A particle in a polyiamond of 36 triangles

·· ·· ·· ·· ·· ·· ▲A ·· ·· ··
·· ·· ▼B ▲C ▼D ▲E ▼F ▲G ·· ··
▲H ▼I ▲J ▼K ▲L ▼M ▲N ▼O ▲P ▼Q
▼R ▲S ▼T ▲U ▼V ▲W ▼X ▲Y ▼Z ▲a
▲b ▼c ▲d ▼e ▲f ▼g ▲h ▼i ·· ▼j

These equilateral triangles of side 1 are joined along their common edges. Bound the lowest eigenvalue λ₁ of the continuum −∇² with hard walls. Where is the particle?

Bounds are rounded outwards (lower ones down, upper ones up), and the tabulated levels μ are rounded down. Gaps come from the printed bounds.

The area is 9√3, so Faber–Krahn gives λ₁ ≥ 1.165. Along the three lattice directions, chord lengths ℓ are at most (5, 5, 4) in L, M and V; (5, 4, 4) in K, N, O, W and X; (4, 4, 4) in g. Each chord costs at least π²/ℓ², |∇ψ|² is 2/3 of the three squared derivatives' sum, and no triangle, listed or not, has a smaller Σ1/ℓ² than the first, so λ₁ ≥ (2π²/3)(1/25 + 1/25 + 1/16) ≥ 0.9376.

Crouzeix–Raviart functions are linear on each triangle and match only at edge midpoints. Their lowest level μ obeys μu = 16u − 4s, where s sums u over the other edges of an edge's two triangles. By Collatz–Wielandt, the largest s/u for any positive u on the 44 inner edges bounds μ from below:

edge | u | s | s/u ≤
AF | 19 | 42 + 27 = 69 | 3.632
BC | 24 | 32 + 55 = 87 | 3.625
CD | 32 | 24 + 55 + 39 = 118 | 3.688
CK | 55 | 24 + 32 + 64 + 82 = 202 | 3.673
DE | 39 | 32 + 42 + 69 = 143 | 3.667
EF | 42 | 19 + 39 + 69 + 27 = 154 | 3.667
EM | 69 | 39 + 42 + 89 + 83 = 253 | 3.667
FG | 27 | 19 + 42 + 38 = 99 | 3.667
GO | 38 | 27 + 67 + 45 = 139 | 3.658
HI | 14 | 11 + 38 = 49 | 3.500
HR | 11 | 14 + 26 = 40 | 3.637
IJ | 38 | 14 + 64 + 61 = 139 | 3.658
JK | 64 | 55 + 38 + 61 + 82 = 236 | 3.688
JT | 61 | 38 + 64 + 52 + 71 = 225 | 3.689
KL | 82 | 55 + 64 + 89 + 94 = 302 | 3.683
LM | 89 | 69 + 82 + 94 + 83 = 328 | 3.686
LV | 94 | 82 + 89 + 86 + 89 = 346 | 3.681
MN | 83 | 69 + 89 + 67 + 81 = 306 | 3.687
NO | 67 | 38 + 83 + 81 + 45 = 247 | 3.687
NX | 81 | 83 + 67 + 82 + 66 = 298 | 3.680
OP | 45 | 38 + 67 + 23 + 37 = 165 | 3.667
PQ | 23 | 45 + 37 = 82 | 3.566
PZ | 37 | 45 + 23 + 44 + 24 = 136 | 3.676
RS | 26 | 11 + 52 + 32 = 95 | 3.654
ST | 52 | 61 + 26 + 32 + 71 = 190 | 3.654
Sc | 32 | 26 + 52 + 15 + 22 = 115 | 3.594
TU | 71 | 61 + 52 + 86 + 62 = 261 | 3.677
UV | 86 | 94 + 71 + 62 + 89 = 316 | 3.675
Ue | 62 | 71 + 86 + 33 + 36 = 226 | 3.646
VW | 89 | 94 + 86 + 82 + 66 = 328 | 3.686
WX | 82 | 81 + 89 + 66 + 66 = 302 | 3.683
Wg | 66 | 89 + 82 + 37 + 34 = 242 | 3.667
XY | 66 | 81 + 82 + 44 + 35 = 242 | 3.667
YZ | 44 | 37 + 66 + 35 + 24 = 162 | 3.682
Yi | 35 | 66 + 44 + 19 = 129 | 3.686
Za | 24 | 37 + 44 + 7 = 88 | 3.667
aj | 7 | 24 | 3.429
bc | 15 | 32 + 22 = 54 | 3.600
cd | 22 | 32 + 15 + 33 = 80 | 3.637
de | 33 | 62 + 22 + 36 = 120 | 3.637
ef | 36 | 62 + 33 + 37 = 132 | 3.667
fg | 37 | 66 + 36 + 34 = 136 | 3.676
gh | 34 | 66 + 37 + 19 = 122 | 3.589
hi | 19 | 35 + 34 = 69 | 3.632

So μ ≥ 16 − 4×225/61 = 76/61, from JT. Liu's bound 1/λ₁ ≤ 1/μ + (0.1893h)² allows for what such functions miss on triangles of side h. With h = 1 it gives λ₁ ≥ 1.192. From above, take a continuous piecewise linear ψ with these values on the lattice with h = 1/2, where dots lie on the wall:

                             ·
                           ·   ·
         ·   ·   ·   ·   ·   2   ·
           ·   3   6   7   7   5   ·
     ·   ·   ·   9  13  14  12   7   ·   ·   ·
   ·   3   6  11  16  18  17  13   7   2   ·
 ·   3   7  12  17  20  20  17  12   6   ·
   ·   5  10  15  18  19  18  13   7   2   ·
     ·   6  10  13  15  14  12   7   ·   0   ·
   ·   2   4   6   8   8   7   5   ·   ·   ·
 ·   ·   ·   ·   ·   ·   ·   ·   ·       ·

With Σψ² = 6586 and Σψψ′ = 17941 over neighbouring pairs, λ₁ ≤ 32(19758 − 17941)/(19758 + 17941) ≤ 1.543. On finer meshes, the same two methods give:

h | edges | μ | lower | upper | gap/upper | time
1/2 | 196 | 1.3964 | 1.379 | 1.534 | 10% | 10 ms
1/4 | 824 | 1.4307 | 1.426 | 1.480 | 3.6% | 30 ms
1/8 | 3376 | 1.4438 | 1.442 | 1.463 | 1.4% | 60 ms
1/16 | 13664 | 1.4489 | 1.4486 | 1.4563 | 0.53% | 0.8 s (also bounding λ₂ to λ₅)

Given λ₂ ≥ 3.04 from the last mesh, Lehmann–Goerisch with 2865 quartic functions narrows this to 1.452428 ≤ λ₁ ≤ 1.452460.

From the largest down, the probabilities in the best trial state, and in brackets those of the Crouzeix–Raviart eigenvector at h = 1 (both uncertified), are V 10.8% (9.8%), L 10.0% (9.7%), W 8.6% (7.7%), M 8.3% (8.1%), X 7.7% (7.3%), N 7.7% (7.4%), U 7.0% (6.4%), K 4.9% (5.7%), T 4.7% (4.5%), J 3.3% (3.7%), g 3.1% (2.7%), E 3.0% (3.3%) and the other 24 together 20.9% (23.7%).